Casimir inequalities for the spin-(1, 3/2) Heisenberg zigzag ladder with unequal legs

Each cell n ∈ ℤ has spins aₙ and bₙ of lengths 1 and 3/2 (ħ = 1), and

H = Σₙ [2 (aₙ·bₙ + bₙ·aₙ₊₁) + 3 aₙ·aₙ₊₁ − bₙ·bₙ₊₁].

Bound the ground-state energy per cell, e, in exact rationals by adding angular momenta.

Bounds and percentage ranges are rounded outwards (lower ends down, upper ends up), but a fraction's decimal after ≈ is rounded to the nearest. The gap and percentages come from the printed bounds.

Averaged over n, let x = ⟨aₙ·bₙ + bₙ·aₙ₊₁⟩/2, y = ⟨aₙ·aₙ₊₁⟩ and z = ⟨bₙ·bₙ₊₁⟩, so that e = 4x + 3y − z. A block here is two groups of spins, with one coupling inside each and one between them. The pairs in a group of total length A add up to [A(A + 1) − Σs(s + 1)]/2, and groups of lengths A ≥ B have a scalar product in [−B(A + 1), AB]. A block's lowest level, averaged over its images under the lattice's symmetries, is a linear inequality on the means, and a linear program combines these.

Single bonds give x ≥ −5/2, y ≥ −2 and z ≤ 9/4, so e ≥ −10 − 6 − 9/4 = −73/4 = −18.25.

Blocks of three spins:
- (a₁ + b₁ + a₂)² ≥ 3/4 (spin ½ or more) puts its three pairs' sum at or above (3/4 − 2×2 − 15/4)/2, so 2x + y ≥ −7/2 (the last optimum had −7).
- With a₁ + a₂ of length 0, 1 or 2, 2 b₁·(a₁ + a₂) + 5 a₁·a₂ is at least 0 − 10 = −10, −5 − 5 = −10 or −9 + 5 = −4, so 4x + 5y ≥ −10 (was −20).
Then e = (4/3)(2x + y) + (1/3)(4x + 5y) − z ≥ −14/3 − 10/3 − 9/4 = −41/4 = −10.25. An optimal point is x = −5/4, y = −1, z = 9/4. Such blocks of four, five or six gain nothing in x, y and z alone.

Bring in the uncoupled p = ⟨aₙ·bₙ₊₁ + bₙ·aₙ₊₂⟩/2 and q = ⟨aₙ·aₙ₊₂⟩, which must cancel in the end:
- With a₁ + b₁ + b₂ + a₃ of length 0, 1, 2, 3, 4 or 5, 4 a₂·(a₁ + b₁ + b₂ + a₃) + a₁·b₁ + a₁·b₂ + a₁·a₃ + b₁·b₂ + b₁·a₃ + b₂·a₃ is at least −23/4, −51/4, −59/4, −63/4, −63/4 or −59/4, so 10x + 8y + z + 2p + q ≥ −63/4.
- With a₁ + b₁ + a₃ of length ½, 3/2, 5/2 or 7/2, 5 a₂·(a₁ + b₁ + a₃) + 2 (a₁·b₁ + a₁·a₃ + b₁·a₃) is at least −5 − 7 = −12, −25/2 − 4 = −33/2, −35/2 + 1 = −33/2 or −45/2 + 8 = −29/2, so 7x + 10y + 2p + 2q ≥ −33/2.
- With a₁ + b₁ and b₂ + a₃ of lengths (½, ½), (½, 3/2), (½, 5/2), (3/2, ½), (3/2, 3/2), (3/2, 5/2), (5/2, ½), (5/2, 3/2) or (5/2, 5/2), −2 (a₁ + b₁)·(b₂ + a₃) + a₁·b₁ + 2 b₂·a₃ is at least −8, −6, −2, −15/2, −15/2, −11/2, −6, −8 or −8, so 3x − 2z − 4p − 2q ≥ −8.
- a₁·a₃ ≤ 1×1, so q ≤ 1.
Then e = (29/94)(10x + 8y + z + 2p + q) + (5/94)(7x + 10y + 2p + 2q) + (17/94)(3x − 2z − 4p − 2q) − (89/94)z − (5/94)q ≥ −1827/376 − 165/188 − 68/47 − 801/376 − 5/94 = −1761/188 ≈ −9.3670. An optimal point is x = −87/94, y = −107/94, z = 9/4, p = −15/47, q = 1.

All two-group blocks of up to six among seven consecutive spins (ordered a₁, b₁, a₂, …), with 9 unknowns, give e ≥ −9.3158 from 8 inequalities, a separate certificate that is not printed. The uncoupled p and q were picked with hindsight, by trying subsets of the means in this program's certificate.

From above, take products of blocks in which two groups at full length are coupled to their least total spin. The projection theorem gives the moments, and a bond between blocks has their product. Periods of 1, 2, 3 and 4 cells were searched.
- Single spins, repeated every cell: point a₁ up and b₁ down. Then x = −3/2, y = 1 and z = 9/4, so e ≤ −21/4 = −5.25.
- Pairs, repeated every three cells: couple a₂ with a₃ to a singlet, so that ⟨a₂·a₃⟩ = −2; point a₁ up and b₁, b₂, b₃ down. Then x = (−2×3/2 + 4×0)/6 = −1/2, y = (2×0 − 2)/3 = −2/3 and z = 9/4, so e ≤ −25/4 = −6.25.
- Up to four spins, repeated every four cells: couple a₁ + a₃ (spin 2) with a₂ to total spin 1, pointing up, so that, for example, ⟨a₁·a₂⟩ = −3/2, ⟨aᶻ₁⟩ = 3/4 and ⟨aᶻ₂⟩ = −1/2; couple b₃ + b₄ (spin 3) with a₄ to total spin 2, pointing down, so that, for example, ⟨b₃·a₄⟩ = −2, ⟨bᶻ₃⟩ = −4/3 and ⟨aᶻ₄⟩ = 2/3; point b₁, b₂ down. Then x = (−2×9/8 + 2×3/4 − 2×1 − 2×2)/8 = −27/32, y = (−2×3/2 + 2×1/2)/4 = −1/2 and z = (2×9/4 + 2×2)/4 = 17/8, so e ≤ −7.

Numerically, locally translation-invariant density matrices on 7 spins certify e ≥ −8.353 (3 s for the best cluster tried), and a matrix-product state of bond dimension 32 certifies e ≤ −8.178 (1 s). The gap between the rational bounds −9.3158 (from all two-group blocks) and −7 is 2.32, about 28% of |e| ≈ 8.178. By the numerical bounds, the rational lower bound's own error is 41 to 50% of that gap.

The matrix-product state has x = −1.0863, y = −0.5809, z = 2.0901, p = −0.6094 and q = 0.6678 (uncertified). Its excess over −1761/188 is the sum of each inequality's slack times its multiplier:

inequality | slack | multiplier | product
10x + 8y + z + 2p + q ≥ −63/4 | 1.7789 | 29/94 | 0.5488
7x + 10y + 2p + 2q ≥ −33/2 | 3.2037 | 5/94 | 0.1704
3x − 2z − 4p − 2q ≥ −8 | 1.6629 | 17/94 | 0.3007
z ≤ 9/4 | 0.1599 | 89/94 | 0.1514
q ≤ 1 | 0.3322 | 5/94 | 0.0177

These products, from the rounded means, add up to 1.1890.